Shooting with a truncated series for a quadratic-plus-quartic potential in five dimensions

(a) A particle in five dimensions has H = −∇² + V with V = r⁴/20 + 4r² (ħ²/2m = 1). E₀ is its lowest energy with angular momentum ℓ = 2. Enclose E₀ with a few terms of a Taylor series.
(b) As in (a), with V = r⁴/2 + 4r².
(c) As in (a), with V = 2r⁴ + 4r².

Bounds are rounded outwards (lower ones down, upper ones up). Gaps and percentages come from the rounded numbers as printed.

(a) Writing ψ = r²Yf(r), with Y a spherical harmonic, makes f a radial function in 9 dimensions, with ∇²f = f″ + 8f′/r and weight r⁸.

Solve (H − E)Pφ = 0 by a series P = Σcₙrⁿ with c₀ = 1, and cut it off, leaving (H − E)Pφ = Rφ. If P > 0 and R ≥ 0, Barta's inequality gives E₀ ≥ E. If R ≤ 0 up to a first zero of P, then Pφ cut off there is a trial state, and E₀ ≤ E.

With E = 18 and φ = e^(−r²), n(n + 7)cₙ = (4n − 8)cₙ₋₂ + (1/20)cₙ₋₆. So c₂ = 0/18 = 0 and c₄ = 0/44 = 0. Stopping there,
  P = 1 > 0
  R = r⁴/20 ≥ 0
so E₀ ≥ 18.

With E = 55/3 and φ = e^(−r²), n(n + 7)cₙ = (4n − 25/3)cₙ₋₂ + (1/20)cₙ₋₆. So c₂ = (−1/3)/18 = −1/54 and c₄ = (−23/162)/44 = −23/7128. Stopping there,
  P(5) = 1 − 25/54 − 14375/7128 < 0
  −R = 23r⁸/142560 + r⁶/1080 + 59r⁴/106920 ≥ 0 up to r = 5
so E₀ ≤ 55/3 < 18.334.

So 18.000 ≤ E₀ ≤ 18.334, a gap of 1.8% of the height above the bottom of the well. Numerically (uncertified) E₀ ≈ 18.2990. On the same scale the lower bound misses it by 1.6%, and the upper by 0.19%.

(b) With E = 81/4 and φ = e^(−3r²/2), n(n + 7)cₙ = (6n − 21/4)cₙ₋₂ − 5cₙ₋₄ + (1/2)cₙ₋₆. So c₂ = (27/4)/18 = 3/8 and c₄ = (225/32 − 5)/44 = 65/1408. Stopping there,
  P = 65r⁴/1408 + 3r²/8 + 1 > 0
  R = 65r⁸/2816 − 61r⁶/1408 + 251r⁴/5632 = (65/2816)r⁴(r² − 61/65)² + 8873r⁴/366080 ≥ 0
so E₀ ≥ 81/4 = 20.25.

With E = 62/3 and φ = e^(−5r²/4), n(n + 7)cₙ = (5n − 49/6)cₙ₋₂ − (9/4)cₙ₋₄ + (1/2)cₙ₋₆. So c₂ = (11/6)/18 = 11/108 and c₄ = (781/648 − 9/4)/44 = −677/28512. Stopping there,
  P(4) = 1 + 44/27 − 5416/891 < 0
  −R = 677r⁸/57024 − 3967r⁶/38016 + 42355r⁴/171072 = (677/57024)r⁴(r² − 9/2)² + 95r⁶/38016 + 4909r⁴/684288 ≥ 0 up to r = 4
so E₀ ≤ 62/3 < 20.67.

So 20.25 ≤ E₀ ≤ 20.67, a gap of 2.1% of the height above the bottom of the well. Numerically (uncertified) E₀ ≈ 20.415. On the same scale the lower bound misses it by 0.81%, and the upper by 1.2%.

(c) With E = 24 and φ = e^(−2r²), n(n + 7)cₙ = (8n − 4)cₙ₋₂ − 12cₙ₋₄ + 2cₙ₋₆. So c₂ = 12/18 = 2/3 and c₄ = (56/3 − 12)/44 = 5/33. Stopping there,
  P = 5r⁴/33 + 2r²/3 + 1 > 0
  R = 10r⁸/33 − 16r⁶/33 + 2r⁴/3 = (10/33)r⁴(r² − 4/5)² + 26r⁴/55 ≥ 0
so E₀ ≥ 24.

With E = 76/3 and φ = e^(−3r²/2), n(n + 7)cₙ = (6n − 31/3)cₙ₋₂ − 5cₙ₋₄ + 2cₙ₋₆. So c₂ = (5/3)/18 = 5/54 and c₄ = (205/162 − 5)/44 = −55/648. Stopping there,
  P(3) = 1 + 5/6 − 55/8 < 0
  −R = 55r⁸/324 − 395r⁶/648 + 1247r⁴/1944 = (55/324)r⁴(r² − 79/44)² + 16121r⁴/171072 ≥ 0 up to r = 3
so E₀ ≤ 76/3 < 25.34.

With E = 25 and φ = e^(−2r²), n(n + 7)cₙ = (8n − 5)cₙ₋₂ − 12cₙ₋₄ + 2cₙ₋₆. So c₂ = 11/18, c₄ = (33/2 − 12)/44 = 9/88, c₆ = (387/88 − 22/3 + 2)/78 = −19/1584 and c₈ = (−1121/1584 − 27/22 + 11/9)/120 = −1129/190080. Stopping there,
  P(3) = 1 + 11/2 + 729/88 − 1539/176 − 274347/7040 < 0
  −R = 1129r¹²/95040 − 749r¹⁰/15840 + 1229r⁸/12672 = (1129/95040)r⁸(r² − 2)² + r¹⁰/4320 + 9403r⁸/190080 ≥ 0 up to r = 3
so E₀ ≤ 25.

So 24.00 ≤ E₀ ≤ 25.00, a gap of 4.0% of the height above the bottom of the well. Numerically (uncertified) E₀ ≈ 24.794. On the same scale the lower bound misses it by 3.2%, and the upper bounds 25.34 and 25.00 by 2.2% and 0.83%.